15 spin-polarized electrons on Haldane's sphere at 2l = 26 with Coulomb repulsion in the n = 2 level

N = 15 spin-polarized electrons share the 27 orbitals of one Landau level on a sphere, a finite shell with l = 13. That is the value 2l = (5/3) N + 1 of Jain's ν = 3/5 state. With n_m the number of pairs of angular momentum 2l − m (m odd), and Haldane's pseudopotentials V_m as coefficients,
H = 0.4229 n₁ + 0.3838 n₃ + 0.3252 n₅ + 0.2614 n₇ + 0.2298 n₉ + 0.21 n₁₁ + 0.1964 n₁₃ + 0.1866 n₁₅ + 0.1794 n₁₇ + 0.1742 n₁₉ + 0.1705 n₂₁ + 0.1681 n₂₃ + 0.1668 n₂₅.
These are the rounded values for 1/r (in units of e²/εℓ) in the n = 2 Landau level, with r the chord in magnetic lengths ℓ and radius √11. There is no neutralizing background. Bound the ground-state energy E.

Bounds are rounded outwards (lower ones down, upper ones up), and the certificate's constant down. Gaps come from the printed numbers.

The 13 numbers n_m ≥ 0 sum to 105. Spread evenly over the pair states they give 29.169, the mean energy of all 1.7×10⁷ states. The occupations 111110000000001111111111000 of the L_z orbitals give E ≤ 28.477. An unrestricted determinant (0.1 s) gives E ≤ 28.434. The best vector in 332,578 occupation states (99 s) gives E ≤ 28.339. Gaps to the best upper bound are given as shares of the 0.830 gained below that mean.

Minimizing ⟨H⟩ over mean n_m, under conditions that every state obeys, bounds E from below. The rank-k density multipole has the square G_k = 15 + 2 Σ R_k(m) n_m ≥ 0, where the 6j symbol in R_k(m) = 27(−1)^m{13 13 26−m; 13 13 k} makes it a polynomial in x = (26 − m)(27 − m)/364 − 1: R₁ = x, R₂ = (1092 x² + 3 x − 364)/725. The twelve holes form h_m = n_m − (1/9) w_m ≥ 0 pairs in a channel of w_m states, so n₁ ≥ 17/3, n₃ ≥ 47/9, n₅ ≥ 43/9 and so on.
With G₁ alone, the minimum 25.563 has n₇ ≈ 45.41 and n₉ ≈ 59.59, where R₁ ≈ 0.044, −0.159 and G₁ = 0. Dually, with rounded multipliers, every V_m ≥ 0.2545 + 0.1554 R₁, and Σ R_k n_m ≥ −7.5, so E ≥ 105·0.2545 − 7.5·0.1554 ≥ 25.557.
With G₁ and G₂ alone, the minimum 27.578 has n₁ ≈ 22.60, n₉ ≈ 67.87 and n₂₅ ≈ 14.52, where R₂ ≈ 0.431, −0.464, 0.984 and G₁ = G₂ = 0. Dually, again with rounded multipliers, every V_m ≥ 0.2773 + 0.1588 R₁ + 0.0481 R₂, so E ≥ 105·0.2773 − 7.5·0.2069 ≥ 27.564.
With G₁, …, G₅ alone, the minimum 27.678 has n₁ ≈ 18.27, n₇ ≈ 42.32, n₉ ≈ 21.78, n₁₉ ≈ 7.39 and n₂₁ ≈ 15.25, where R₅ ≈ −0.427, 0.109, −0.255, 0.312, −0.069 and G₁ = G₂ = G₃ = G₅ = 0.
With G₁, …, G₆ alone, the minimum 27.826 has n₁ ≈ 22.75, n₇ ≈ 34.96, n₁₃ ≈ 29.42, n₁₅ ≈ 15.62 and n₂₅ ≈ 2.26, where R₆ ≈ −0.464, −0.295, 0.336, 0.096, 0.885 and G₁ = G₂ = G₅ = G₆ = 0.
Each row gives the bound, and the multipole that its minimum violates most, both from unrounded n_m.
conditions | E ≥ | gap | worst multipole | time
G_k, k ≤ 1 | 25.563 | 334% | G₂ = −86 | <1 ms
G_k, k ≤ 2 | 27.578 | 92% | G₅ = −66 | 1 ms
G_k, k ≤ 3 | 27.578 | 92% | G₅ = −66 | 1 ms
G_k, k ≤ 4 | 27.578 | 92% | G₅ = −66 | 1 ms
G_k, k ≤ 5 | 27.678 | 80% | G₆ = −46 | 2 ms
G_k, k ≤ 6 | 27.826 | 62% | G₇ = −40 | 3 ms
G_k, k ≤ 8 | 28.061 | 33% | G₁₁ = −26 | 3 ms
G_k, k ≤ 10 | 28.061 | 33% | G₁₁ = −26 | 5 ms
G_k, k ≤ 12 | 28.088 | 30% | G₁₆ = −10 | 7 ms
G_k, k ≤ 16 | 28.091 | 30% | G₂₃ = −0.59 | 10 ms
G_k, k ≤ 20 | 28.091 | 30% | G₂₃ = −0.59 | 10 ms
G_k, k ≤ 26 | 28.093 | 30% | all ≥ 0 | 20 ms
all G_k, holes | 28.114 | 27% | all ≥ 0 | 30 ms
Onsager's choice, subtracting the potential's own multipole expansion, gives 27.033 (gap 157%).

A rounded certificate for the full linear program subtracts
0.08715 G₁ + 0.02726 G₂ + 0.01107 G₅ + 0.01133 G₆ + 0.0072 G₇ + 0.00132 G₁₁ + 0.00046 G₁₆ + 0.00035 G₂₀ + 0.00354 h₅ + 0.00013 h₂₁ + 0.00501 h₂₃ + 0.01215 h₂₅
from H, leaving the constant −2.167082 and pair energies ≥ 0.288382. So E ≥ 105·0.288382 − 2.167082 ≥ 28.113. The best trial state's excess of 0.226 over that sits, by unrounded values, in G₆ (23%), G₅ (22%), G₇ (21%), G₂ (16%), h₅ (8%) and G₁₁ (4%), with the other 6% in smaller terms. The unrounded certificate, which isn't printed, proves the stronger 28.114.

For cubic O, O†O + OO† has no three-body part, so it constrains the n_m too. Its positivity for O = a†a†a† (T1: 35 blocks up to 5×5, 50 ms) gives 28.198 (gap 17%). Adding O = a†a†a (T2: 39 blocks up to 13×13, 0.2 s) gives 28.267 (gap 8.7%). In all, 28.267 ≤ E ≤ 28.339, with the lower bound from the run with T2, whose own certificate isn't printed.

The mean n_m for m ≤ 19 at each optimum, and the structure factor from all the unrounded n_m (uncertified):
m | x | spread evenly | linear program | + T1, T2 | best trial
1 | 0.79 | 15.26 | 18.16 | 15.96 | 14.84
3 | 0.52 | 14.06 | 7.49 | 9.63 | 10.77
5 | 0.27 | 12.86 | 4.78 | 8.54 | 10.04
7 | 0.04 | 11.67 | 19.53 | 14.57 | 13.50
9 | −0.16 | 10.47 | 4.25 | 11.30 | 11.97
11 | −0.34 | 9.27 | 21.29 | 12.84 | 11.79
13 | −0.50 | 8.08 | 7.61 | 10.17 | 9.68
15 | −0.64 | 6.88 | 9.19 | 8.32 | 7.73
17 | −0.75 | 5.68 | 8.59 | 5.92 | 5.85
19 | −0.85 | 4.49 | 1.79 | 3.73 | 4.06
G_k/15 for k = 1, …, 12, linear program: 0, 0, 2.20, 0.20, 0, 0, 0, 0.52, 0.63, 0.83, 0, 0.03.
+ T1, T2: 0.00, 0.06, 1.56, 0.41, 0.19, 0.19, 0.31, 0.52, 0.60, 0.48, 0.41, 0.55.
Best trial: 0.00, 0.09, 1.25, 0.50, 0.29, 0.31, 0.43, 0.53, 0.56, 0.50, 0.47, 0.56.

Adding ⟨H⟩ ≤ 28.339 and extremizing each quantity proves that every ground state has 12.81 ≤ ⟨n₁⟩ ≤ 16.55, 8.08 ≤ ⟨n₃⟩ ≤ 13.12, 3.99 ≤ ⟨G₃⟩ ≤ 25.34 and G₁ ≤ 0.935. As L(L + 1) = 182 G₁, its angular momentum is L ≤ 12, out of a possible 90.